When does the finite-range well (1 − r)²/√r first bind in the s wave? Pointwise and averaged bounds

Take H = −∇² − g v(r) (ħ = 1, mass ½) in the continuum in three dimensions, with v(r) = (1 − r)²/√r for r < 1 and v = 0 beyond. Bound states with ℓ = 0 appear at g = g₁, g₂, …. Write the radial function at zero energy as f, and bound g₁ by iterating from f₀ = 1 − r/2. Compare the start 1 − r⁴/5, and the case of ℓ = 1.

Bounds are rounded outwards (lower ones down, upper ones up), and Temple's parameter ρ is rounded down. Errors and gaps come from the printed numbers.

Let h = Gf be the bounded solution of −h″ − 2h′/r = v f on r ≤ 1 with h′(1) = −h(1), which joins on to the radial function 1/r outside. G has a positive kernel and eigenvalues 1/gⱼ, so g₁ lies between the extremes of f/Gf for any positive f (Collatz–Wielandt). Put fₙ₊₁ = Gfₙ.

v f₀ = 1/√r − 5√r/2 + 2r^(3/2) − r^(5/2)/2
f₁ = 8/63 − 4r^(3/2)/15 + 2r^(5/2)/7 − 8r^(7/2)/63 + 2r^(9/2)/99
f₀/f₁ has an interior minimum just above 7.83 at r ≈ 0.028, and has its maximum (1/2)/(136/3465) = 3465/272 ≈ 12.739 at r = 1.
v f₁ = 8/(63√r) − 16√r/63 − 4r/15 + 8r^(3/2)/63 + 86r²/105 − 304r³/315 + 388r⁴/693 − 116r⁵/693 + 2r⁶/99
f₂ = 20569/1455300 − 32r^(3/2)/945 + 64r^(5/2)/2205 + r³/45 − 32r^(7/2)/3969 − 43r⁴/1050 + 152r⁵/4725 − 194r⁶/14553 + 29r⁷/9702 − r⁸/3564
f₁/f₂ has its minimum (8/63)/(20569/1455300) = 184800/20569 ≈ 8.9844 at r = 0, and has its maximum (136/3465)/(8843/2182950) = 85680/8843 ≈ 9.6890 at r = 1. Then f₃ and f₄ are found in the same way, but not written out.

G is symmetric, so aᵢ₊ⱼ = ∫₀¹ r² v fᵢ fⱼ dr depends only on i + j, and each aₖ/aₖ₊₁ is a Rayleigh quotient above g₁.
a₀ = 2/5 − 6/7 + 13/18 − 3/11 + 1/26 = 1388/45045 ≈ 0.03081363
a₁ = 2819/873180 ≈ 0.003228429, a₀/a₁ = 349776/36647 ≈ 9.544465
a₂ ≈ 0.0003432422, a₁/a₂ ≈ 9.405689
a₃ ≈ 0.00003657859, a₂/a₃ ≈ 9.383691
a₄ ≈ 3.899702×10⁻⁶, a₃/a₄ ≈ 9.379842

Temple's inequality needs a number ρ ≤ g₂. Here Tr G = ∫₀¹ r v dr = 16/105 ≈ 0.15238, so g₁ ≤ a₁/a₂ ≤ 9.406 gives g₂ ≥ 1/(16/105 − 1/9.406) ≥ 21.7. With ρ = 21.7, g₁ ≥ (ρaₖ₊₁ − aₖ)/(ρaₖ₊₂ − aₖ₊₁) if the numerator is positive, and k = 0 gives about 0.0392433/0.00421993. The row for fₙ gives the extremes of fₙ₋₁/fₙ, and then Temple's lower and Rayleigh's upper bound from the unrounded moments up to a₂ₙ, each pair with its relative gap.

iterate | least ratio | greatest | gap/g₁ | Temple | Rayleigh | gap/g₁
f₁ | 7.83 | 12.74 | 52% | 9.299 | 9.406 | 1.1%
f₂ | 8.98 | 9.69 | 7.6% | 9.3769 | 9.37985 | 0.031%
f₃ | 9.295 | 9.428 | 1.4% | 9.378920 | 9.379018 | 0.0010%
f₄ | 9.362 | 9.3875 | 0.27% | 9.3789861 | 9.37898943 | 0.000036%

A validated node count gives 9.378988447 < g₁ < 9.378988448, and g₂ ≈ 50.78. Measured from the middle of that interval, the last step divided the least ratio's error by 4.9 and Rayleigh's by 30. Knowing g₂ ≥ 50.7 would raise Temple's bound at f₂ to 9.378967, and cut its error from 0.022% to 0.00023%.

Starting instead from f₀ = 1 − r⁴/5:
v f₀ = 1/√r − 2√r + r^(3/2) − r^(7/2)/5 + 2r^(9/2)/5 − r^(11/2)/5
f₁ = 3776/25025 − 4r^(3/2)/15 + 8r^(5/2)/35 − 4r^(7/2)/63 + 4r^(11/2)/715 − 8r^(13/2)/975 + 4r^(15/2)/1275
f₀/f₁ has its minimum 1/(3776/25025) = 25025/3776 ≈ 6.6274 at r = 0, and has its maximum (4/5)/(17344/348075) = 69615/4336 ≈ 16.055 at r = 1.
v f₁ = 3776/(25025√r) − 7552√r/25025 − 4r/15 + 3776r^(3/2)/25025 + 16r²/21 − 248r³/315 + 16r⁴/45 − 2608r⁵/45045 − 16r⁶/825 + 1528r⁷/60775 − 16r⁸/1105 + 4r⁹/1275
f₂ = 6960818/402026625 − 15104r^(3/2)/375375 + 30208r^(5/2)/875875 + r³/45 − 15104r^(7/2)/1576575 − 4r⁴/105 + 124r⁵/4725 − 8r⁶/945 + 326r⁷/315315 + 2r⁸/7425 − 764r⁹/2734875 + 8r¹⁰/60775 − r¹¹/42075
f₁/f₂ has its minimum (3776/25025)/(6960818/402026625) = 30330720/3480409 ≈ 8.7147 at r = 0, and has its maximum (17344/348075)/(2019148/402026625) = 5008080/504787 ≈ 9.9212 at r = 1.
a₀ = 2/5 − 4/7 + 2/9 − 4/65 + 8/75 − 4/85 + 2/525 − 4/575 + 2/625 = 9790208/200143125 ≈ 0.04891603
a₁ ≈ 0.0049516091, a₀/a₁ ≈ 9.878816
a₂ ≈ 0.00052361290, a₁/a₂ ≈ 9.456622
So a₁/a₂ gives g₁ ≤ 9.457, an error of 0.83% instead of 0.29%, and f₁/f₂ lies between 8.71 and 9.93, a gap of 13% instead of 7.6%.

For ℓ = 1, the radial function is r f, −h″ − 4h′/r = v f with h′(1) = −3h(1), and aᵢ₊ⱼ = ∫₀¹ r⁴ v fᵢ fⱼ dr. From f₀ = 1 − 3r/4:
v f₀ = 1/√r − 11√r/4 + 5r^(3/2)/2 − 3r^(5/2)/4
f₁ = 4/105 − 4r^(3/2)/27 + r^(5/2)/5 − 10r^(7/2)/91 + r^(9/2)/45
f₀/f₁ has an interior minimum just above 26.1 at r ≈ 0.018, and has its maximum (1/4)/(4/1755) = 1755/16 = 109.6875 at r = 1.
v f₁ = 4/(105√r) − 8√r/105 − 4r/27 + 4r^(3/2)/105 + 67r²/135 − 8084r³/12285 + 362r⁴/819 − 632r⁵/4095 + r⁶/45
f₂ = 33907/30958200 − 16r^(3/2)/2835 + 32r^(5/2)/5775 + 2r³/243 − 16r^(7/2)/9555 − 67r⁴/3780 + 2021r⁵/122850 − 181r⁶/22113 + 316r⁷/143325 − r⁸/3960
f₁/f₂ has its minimum (4/105)/(33907/30958200) = 1179360/33907 ≈ 34.782 at r = 0, and has its maximum (4/1755)/(13/311850) = 9240/169 ≈ 54.675 at r = 1.
a₀ = 2/9 − 7/11 + 73/104 − 7/20 + 9/136 = 433/109395 ≈ 0.003958133
a₁ = 5023/64864800 ≈ 0.00007743799, a₀/a₁ = 4364640/85391 ≈ 51.11358
a₂ ≈ 1.6621522×10⁻⁶, a₁/a₂ ≈ 46.58899
a₃ ≈ 3.6741919×10⁻⁸, a₂/a₃ ≈ 45.23858
a₄ ≈ 8.2072695×10⁻¹⁰, a₃/a₄ ≈ 44.76753
Tr G² = 152/243243 ≈ 0.00062489 and g₁ ≤ a₁/a₂ ≤ 46.59 allow ρ = 78. Temple's quotient at f₂ is about (1.20372×10⁻⁶)/(2.72748×10⁻⁸), so the moments give 44.13 ≤ g₁ ≤ 44.77, while f₁/f₂ lies between 34.7 and 54.7. These gaps are 1.4% and 45% of the node count's g₁ ≈ 44.48.